Torsional levels of methyl cyanoformate

Let φ be the O–C–O–C dihedral angle of methyl cyanoformate (SMILES COC(=O)C#N). In cm⁻¹, on 2π-periodic functions,

H = −(d/dφ)F(d/dφ) + V, F = 1.31 − 0.19 cos φ + 0.23 cos 2φ − 0.05 cos 3φ,
V = 2682 − 624 cos φ − 1798 cos 2φ − 260 cos 3φ.

V was fitted to MP2/def2-TZVP energies along a relaxed scan (rms error 10 cm⁻¹), and F to the inverse reduced moment of inertia; the rounded numbers define H. Let E₀ < E₁ < … be the levels whose states are even in φ. Bound the ground level E₀ and the spacings above it, and find what they prove about the shape of methyl cyanoformate. All claims are about this model, not about experiment.

Bounds, including derived ones, the tabulated min U and any figure marked "at least", are rounded outwards (lower ones down, upper ones up). Percentages come from the printed numbers.

Between 0° and 180°, V peaks at 89° (4481.7). The well at 0° has V = 0.000 and V″ = 10156.0, so its harmonic quantum is √(2·1.30000·10156.0) = 162.498 and its harmonic ground level 81.249. The well at 180° has V = 1768.000 and V″ = 4228.00, so its harmonic quantum is √(2·1.78000·4228.00) = 122.685 and its harmonic ground level 1829.343.

For any S(φ), Barta's inequality with exp S gives E₀ ≥ min U, where U = V − (FS′)′ − FS′². A cosine series S makes U a polynomial in cos φ, whose minimum is checked by Sturm's theorem.

S = 61.71 cos φ gives U ≈ 406.646 − 416.972 cos φ + 249.748 cos 2φ − 324.393 cos 3φ + 212.796 cos 4φ − 47.602 cos 5φ, with the minima 80.223 at 0° and 80.770 at 122°.

S = 61.842 cos φ + 0.064 cos 2φ gives a U with the minima 80.7203 at 5° and 80.8349 at 122°.

S = 61.774357 cos φ + 0.355772 cos 2φ − 0.121266 cos 3φ gives a U with the minima 80.737866 at 0°, 80.737860 at 9° and 154 at 119°.

cosines in S | best min U found | distance to the upper bound 80.738589, relative to the zero-point energy 80.7 | time
1 | 80.22 | 0.64% | 80 ms
2 | 80.720 | 0.023% | 100 ms
3 | 80.73786 | 0.00090% | 200 ms

Excited levels need another argument. Keep cos mφ for m ≤ M. Within the omitted waves H ≥ 1.07m², and only the first 3 of them couple back, so a finite matrix bounds every level from below. That floor passes E₆ only from m ≈ √(1829/1.07) = 41.3. The upper ends are Ritz values, and the results after this table use M = 60. Rows that would repeat the one above are left out.

M | E₀ | E₆ | time
10 | [−443, 117] | [240, 3168] | 8 ms
20 | [−86, 82] | [668, 2070] | 10 ms
30 | [80.73809, 80.73872] | [1163, 1829] | 20 ms
40 | [80.738588, 80.738589] | [1617, 1829] | 30 ms
50 | [80.738588, 80.738589] | [1828.582302, 1828.582303] | 50 ms

In this table Barta's bound with 3 cosines is passed at M = 30. The lowest harmonic level, 81.249, is too high by at least 0.51.

With E₁ in [400.4147, 400.4148], the spacing E₁ − E₀ is 319.67 to 319.68. The same truncation works in the other sector, where the bounds are subtracted before rounding. Among sin mφ, the lowest level is 160.73 to 160.74 above E₀. E₀ is about 4401.0 below the lowest peak, at 89°.

Which levels belong to the well at 180°? A Ritz vector's residual, over the certified distance to the neighbouring levels, bounds the error in any probability (Davis–Kahan), here by 6×10⁻⁶. The weights from 89° to 180°, with its symmetric images, are:

level | energy | weight
E₀ | [80.738588, 80.738589] | ≤ 0.001
E₁ | [400.4147, 400.4148] | ≤ 0.001
E₂ | [712.8700, 712.8701] | ≤ 0.001
E₃ | [1017.9283, 1017.9284] | ≤ 0.001
E₄ | [1315.3976, 1315.3977] | ≤ 0.001
E₅ | [1605.0679, 1605.0680] | ≤ 0.001
E₆ | [1828.582302, 1828.582303] | ≥ 0.999

So E₆ is the first of these levels to lie mostly in that range, and it is below the well's rim, 4481.7. That conformer of methyl cyanoformate is 1747.8 to 1747.9 cm⁻¹ above the ground level. Against the well at 0°, the minima alone would say 1768.00, and the harmonic levels 1748.09.

Gaps and ratios use the printed bounds unless stated. Intermediate decimals and uncertified values are each rounded from full precision.